Temple's inequality for a lattice exciton on a wheel with five spokes

The bonds ⟨ij⟩ are 1–2, 1–5, 1–6, 2–3, 2–6, 3–4, 3–6, 4–5, 4–6, 5–6. An electron hops with amplitude −t and a hole with −t′. They have energy U on the same site and V on bonded sites. Enclose the lowest eigenvalue E₀ for
  (a) t = 1 on 1–2, 1–5, 2–3, 3–4, 4–5 and 3 elsewhere; t′ = 2 on 1–2, 1–5, 2–3, 3–4, 4–5 and 1 elsewhere; U = −6; V = −1
  (b) t = 2; t′ = 4; U = −3; V = 0
  (c) t = 1 on 1–2, 1–5, 2–3, 3–4, 4–5 and 2 elsewhere; t′ = 2; U = −3; V = 0

Bounds on energies and overlaps are rounded outwards (lower ones down, upper ones up). Percentages come from the rounded numbers as printed.

(a) Let ψ depend on the particles' sites, in the order named. No off-diagonal element is positive, so by Perron–Frobenius some ground state is nonnegative and has every symmetry. Up to the site permutations (1 2 3 4 5) and (1 2)(3 5), the amplitudes (with their weights) are ψ₁ on [1,1] (5), ψ₂ on [1,2] (10), ψ₃ on [1,3] (10), ψ₄ on [1,6] (5), ψ₅ on [6,1] (5), ψ₆ on [6,6] (1). The weight w counts the configurations that share an amplitude. H is symmetric for the squared norm Σ wψ², and ⟨H⟩ = Σ wψ(Hψ)/Σ wψ². On the amplitudes, H acts as
  (Hψ)₁ = −6ψ₁ − 6ψ₂ − ψ₄ − 3ψ₅
  (Hψ)₂ = −3ψ₁ − ψ₂ − 3ψ₃ − ψ₄ − 3ψ₅
  (Hψ)₃ = −3ψ₂ − 3ψ₃ − ψ₄ − 3ψ₅
  (Hψ)₄ = −ψ₁ − 2ψ₂ − 2ψ₃ − 3ψ₄ − 3ψ₆
  (Hψ)₅ = −3ψ₁ − 6ψ₂ − 6ψ₃ − 5ψ₅ − ψ₆
  (Hψ)₆ = −15ψ₄ − 5ψ₅ − 6ψ₆

Delete row and column 5. What is left maps (2, 1, 1, 2, 4) to (−20, −12, −8, −24, −54), so none of its levels is below the smallest entry-by-entry ratio of the second vector to the first (Barta). By interlacing, the second level of these equations is at least β = −27/2. Then ⟨(H − E₀)(H − β)⟩ ≥ 0 gives E₀ ≥ ⟨H⟩ − σ²/(β − ⟨H⟩), for a state of variance σ² with ⟨H⟩ < β (Temple), while E₀ ≤ ⟨H⟩.

ψ = (1, 1, 1, 1, 2, 3) has Hψ = (−19, −14, −13, −17, −28, −43), and
  ⟨ψ|ψ⟩ = 5 + 10 + 10 + 5 + 20 + 9 = 59
  ⟨ψ|Hψ⟩ = −95 − 140 − 130 − 85 − 280 − 129 = −859
  ⟨Hψ|Hψ⟩ = 1805 + 1960 + 1690 + 1445 + 3920 + 1849 = 12669
So ⟨H⟩ = −859/59 ≤ −14.5593 and σ² = 12669/59 − (859/59)² ≈ 2.7550. In terms of the three sums, Temple's bound is (β⟨ψ|Hψ⟩ − ⟨Hψ|Hψ⟩)/(β⟨ψ|ψ⟩ − ⟨ψ|Hψ⟩), so E₀ ≥ [−(27/2)·(−859) − 12669]/[−(27/2)·59 + 859] = −17.16.

ψ = (7, 5, 4, 6, 9, 15) has Hψ = (−105, −71, −60, −88, −135, −225), and
  ⟨ψ|ψ⟩ = 245 + 250 + 160 + 180 + 405 + 225 = 1465
  ⟨ψ|Hψ⟩ = −3675 − 3550 − 2400 − 2640 − 6075 − 3375 = −21715
  ⟨Hψ|Hψ⟩ = 55125 + 50410 + 36000 + 38720 + 91125 + 50625 = 322005
So ⟨H⟩ = −21715/1465 = −4343/293 ≤ −14.8225 and σ² = 322005/1465 − (21715/1465)² ≈ 0.0914. Then E₀ ≥ [−(27/2)·(−21715) − 322005]/[−(27/2)·1465 + 21715] ≥ −14.8917. This state's squared overlap with the ground state is at least (β − ⟨H⟩)/(β − E₀) (Eckart), and so by the lower bound at least 0.950.

Hence −14.8917 ≤ E₀ ≤ −14.8225, a gap of 0.78% of the trial energy's depth below the best unsymmetrized configuration (at −6). Numerically (uncertified) E₀ ≈ −14.8281, so the lower bound has 92% of the slack.

(b) Now
  (Hψ)₁ = −3ψ₁ − 12ψ₂ − 4ψ₄ − 2ψ₅
  (Hψ)₂ = −6ψ₁ − 6ψ₃ − 4ψ₄ − 2ψ₅
  (Hψ)₃ = −6ψ₂ − 6ψ₃ − 4ψ₄ − 2ψ₅
  (Hψ)₄ = −4ψ₁ − 8ψ₂ − 8ψ₃ − 4ψ₄ − 2ψ₆
  (Hψ)₅ = −2ψ₁ − 4ψ₂ − 4ψ₃ − 8ψ₅ − 4ψ₆
  (Hψ)₆ = −10ψ₄ − 20ψ₅ − 3ψ₆

Delete row and column 4. What is left maps (1, 1, 1, 2, 3) to (−19, −16, −16, −38, −49), so β = −19.

ψ = (1, 1, 1, 2, 2, 3) has Hψ = (−27, −24, −24, −34, −38, −69), and
  ⟨ψ|ψ⟩ = 5 + 10 + 10 + 20 + 20 + 9 = 74
  ⟨ψ|Hψ⟩ = −135 − 240 − 240 − 340 − 380 − 207 = −1542
  ⟨Hψ|Hψ⟩ = 3645 + 5760 + 5760 + 5780 + 7220 + 4761 = 32926
So ⟨H⟩ = −1542/74 = −771/37 ≤ −20.8378 and σ² = 32926/74 − (1542/74)² ≈ 10.7305. Then E₀ ≥ [−19·(−1542) − 32926]/[−19·74 + 1542] = −907/34 ≥ −26.6765.

ψ = (7, 6, 6, 9, 9, 15) has Hψ = (−147, −132, −126, −190, −194, −315), and
  ⟨ψ|ψ⟩ = 245 + 360 + 360 + 405 + 405 + 225 = 2000
  ⟨ψ|Hψ⟩ = −5145 − 7920 − 7560 − 8550 − 8730 − 4725 = −42630
  ⟨Hψ|Hψ⟩ = 108045 + 174240 + 158760 + 180500 + 188180 + 99225 = 908950
So ⟨H⟩ = −42630/2000 = −21.315 and σ² = 908950/2000 − (42630/2000)² ≈ 0.1458. Then E₀ ≥ [−19·(−42630) − 908950]/[−19·2000 + 42630] = −9898/463 ≥ −21.3780. This state's squared overlap with the ground state is at least 0.973.

Hence −21.3780 ≤ E₀ ≤ −21.315, a gap of 0.34% of the trial energy's depth below the best unsymmetrized configuration (at −3). Numerically E₀ ≈ −21.3206, so the lower bound has 91% of the slack.

(c) Now
  (Hψ)₁ = −3ψ₁ − 6ψ₂ − 2ψ₄ − 2ψ₅
  (Hψ)₂ = −3ψ₁ − 3ψ₃ − 2ψ₄ − 2ψ₅
  (Hψ)₃ = −3ψ₂ − 3ψ₃ − 2ψ₄ − 2ψ₅
  (Hψ)₄ = −2ψ₁ − 4ψ₂ − 4ψ₃ − 2ψ₄ − 2ψ₆
  (Hψ)₅ = −2ψ₁ − 4ψ₂ − 4ψ₃ − 4ψ₅ − 2ψ₆
  (Hψ)₆ = −10ψ₄ − 10ψ₅ − 3ψ₆

Delete row and column 5. What is left maps (3, 2, 2, 4, 5) to (−29, −23, −20, −40, −55), so β = −23/2.

ψ = (1, 1, 1, 2, 2, 4) has Hψ = (−17, −14, −14, −22, −26, −52), and
  ⟨ψ|ψ⟩ = 5 + 10 + 10 + 20 + 20 + 16 = 81
  ⟨ψ|Hψ⟩ = −85 − 140 − 140 − 220 − 260 − 208 = −1053
  ⟨Hψ|Hψ⟩ = 1445 + 1960 + 1960 + 2420 + 3380 + 2704 = 13869
So ⟨H⟩ = −1053/81 = −13 and σ² = 13869/81 − (1053/81)² ≈ 2.2222. Then E₀ ≥ [−(23/2)·(−1053) − 13869]/[−(23/2)·81 + 1053] = −391/27 ≥ −14.4815.

ψ = (5, 4, 4, 6, 7, 13) has Hψ = (−65, −53, −50, −80, −96, −169), and
  ⟨ψ|ψ⟩ = 125 + 160 + 160 + 180 + 245 + 169 = 1039
  ⟨ψ|Hψ⟩ = −1625 − 2120 − 2000 − 2400 − 3360 − 2197 = −13702
  ⟨Hψ|Hψ⟩ = 21125 + 28090 + 25000 + 32000 + 46080 + 28561 = 180856
So ⟨H⟩ = −13702/1039 ≤ −13.1876 and σ² = 180856/1039 − (13702/1039)² ≈ 0.1525. Then E₀ ≥ [−(23/2)·(−13702) − 180856]/[−(23/2)·1039 + 13702] ≥ −13.2781. This state's squared overlap with the ground state is at least 0.949.

Hence −13.2781 ≤ E₀ ≤ −13.1876, a gap of 0.89% of the trial energy's depth below the best unsymmetrized configuration (at −3). Numerically E₀ ≈ −13.1988, so the lower bound has 88% of the slack.